The Ising ferromagnet in a field on a two-dimensional net with coordination 4 and 5, from its Lee–Yang zeros

The infinite net has sites A, B, C and D in each cell (r₁,r₂). The bonds are A–B, A–C, A–D, A–D(0,−1), B–C, B–C(1,0), B–D(1,0), B–D(0,−1), C–D and their translates, where a bare letter means cell 0. Relative to all spins up, each bond of unlike spins has weight u = e^(−2βJ) = 1/2, and each down spin z = e^(−2βh) = 1/3. Bound p = lim (ln Z)/N per site.

Bounds, including that on the zeros' angle, are rounded outwards (lower ones down, upper ones up). Gaps come from the printed numbers.

By Lee and Yang all zeros lie at z = e^(iθ), so p is the mean of g(x) = ½ ln(4/9 + (1/3)x) over x = 2 − 2cos θ in [0, 4], and g's derivatives alternate in sign. The cluster expansion p = Σ bₖzᵏ gives cₖ = ⟨cos kθ⟩ = −k bₖ, and then ⟨x⟩ = 2 − 2c₁, ⟨x²⟩ = 6 − 8c₁ + 2c₂, and so on.

A cell has two sites of coordination 4 and two sites of coordination 5, nine bonds, four triangles and three four-rings. Expanding the density of down spins on Weitz's tree of self-avoiding walks gives, per cell of four sites:
4b₁ = 2u⁴ + 2u⁵, so c₁ = −3/64
4b₂ = u⁶ + 6u⁷ − 6u⁹ − 3u¹⁰, so c₂ = −49/2048
4b₃ = 2u⁷ + 2u⁸ + 6u⁹ + 10u¹⁰ − 22u¹¹ − (100/3)u¹² + 8u¹³ + 22u¹⁴ + (20/3)u¹⁵, so c₃ ≈ −0.02142
4b₄ = 3u⁸ + 2u⁹ + 10u¹⁰ + 4u¹¹ + (5/2)u¹² − 24u¹³ − 138u¹⁴ − 44u¹⁵ + 211u¹⁶ + 146u¹⁷ − 72u¹⁸ − 84u¹⁹ − (35/2)u²⁰, so c₄ ≈ −0.01914
4b₅ = 2u⁹ + 10u¹⁰ + 12u¹¹ + 4u¹² + 8u¹³ − 62u¹⁴ − 94u¹⁵ − 212u¹⁶ − 344u¹⁷ + 664u¹⁸ + 1414u¹⁹ − (1068/5)u²⁰ − 1516u²¹ − 516u²² + 468u²³ + 326u²⁴ + (252/5)u²⁵, so c₅ ≈ −0.01654
4b₆ = 3u¹⁰ + 14u¹¹ + 19u¹² + 46u¹³ − 36u¹⁴ − 130u¹⁵ − 127u¹⁶ − 462u¹⁷ − (854/3)u¹⁸ − 78u¹⁹ + 955u²⁰ + 5566u²¹ + 2949u²² − 10108u²³ − 9869u²⁴ + 5228u²⁵ + 9202u²⁶ + 1200u²⁷ − 2658u²⁸ − 1276u²⁹ − 154u³⁰, so c₆ ≈ −0.01488
The next cₖ are about −0.0134, −0.0122, −0.0112, −0.0106.

For k = 0, 1, …, the moments mₖ = ⟨xᵏ⟩ begin 1, 67/32, 6479/1024, 173359/8192, then about 74.2146, 267.524. The means of (4 − x)xᵏ begin 61/32, 2097/1024, 33969/8192, then about 10.4333, 29.3349. These means, and the rules and series below, use the unrounded cₖ.

A Gauss, Radau or Lobatto rule replaces the spectrum by a few weighted nodes with the same moments up to order K, fixing none, one or both ends of x's range as nodes. The others are the roots of a polynomial that is orthogonal under the weight which vanishes at those ends. The rule integrates a Hermite interpolant of g, whose remainder has one sign, so rules with a node at 0 give lower bounds and the others upper bounds.
K = 1: Lobatto gives (61/128) g(0) + (67/128) g(4) ≈ −0.1932 + 0.1506, so p ≥ −0.043.
   Gauss gives g(67/32), so p ≤ 0.067.
K = 2: Radau gives 0.3071 g(0) + 0.6929 g(3.022) ≈ −0.125 + 0.129, so p ≥ 0.004.
   Radau gives 0.6515 g(1.074) + 0.34845 g(4) ≈ −0.0717 + 0.1002, so p ≤ 0.029.
K = 3: Lobatto gives 0.22372 g(0) + 0.51204 g(2.0249) + 0.264235 g(4) ≈ −0.09071 + 0.02888 + 0.07602, so p ≥ 0.0141.
   Gauss, from the roots of 2037760x² − 8298976x + 4482771, gives 0.47941 g(0.64107) + 0.52059 g(3.4315) ≈ −0.10028 + 0.12043, so p ≤ 0.0202.
K = 4: Radau, from the roots of x² − 5.027x + 5.085, gives 0.1743 g(0) + 0.4047 g(1.403) + 0.4210 g(3.624) ≈ −0.0707 − 0.0186 + 0.1057, so p ≥ 0.0164.
   Radau, from the roots of x² − 3.0713x + 1.1242, gives 0.3773 g(0.4248) + 0.4117 g(2.647) + 0.2110 g(4) ≈ −0.1008 + 0.0582 + 0.0607, so p ≤ 0.0181.

Gaps are relative to the last row's midpoint, p ≈ 0.0173, and K = 9 is skipped.
K | p ≥ | p ≤ | gap/p
5 | 0.01706 | 0.01751 | 2.6%
6 | 0.01723 | 0.01736 | 0.75%
7 | 0.017277 | 0.017314 | 0.21%
8 | 0.017290 | 0.017302 | 0.069%
10 | 0.01729547 | 0.01729646 | 0.0057%
These rules and 10 exact moments took 2 s. Up to K = 1 the lower rules don't beat the trivial p ≥ 0. The cluster expansion begins 1/64 + 49/36864 + 13/49152 + 40141/679477248 ≈ 0.01728. Over a range of z, until the bounds grow wide, K = 8 gives:
z | p ≥ | p ≤
1/10 | 0.004814 | 0.004815
1/4 | 0.012600 | 0.012602
1/3 | 0.017290 | 0.017302
1/2 | 0.02757 | 0.02799

The magnetization is M = ⟨(8/9)/(4/9 + (1/3)x)⟩. That function's derivatives have the opposite signs, so the K = 10 rules swap sides and give 0.961168 ≤ M ≤ 0.961191. The lowest node of the upper rule for p, x = 0.0966, proves that zeros come within 0.313 radians of z = 1.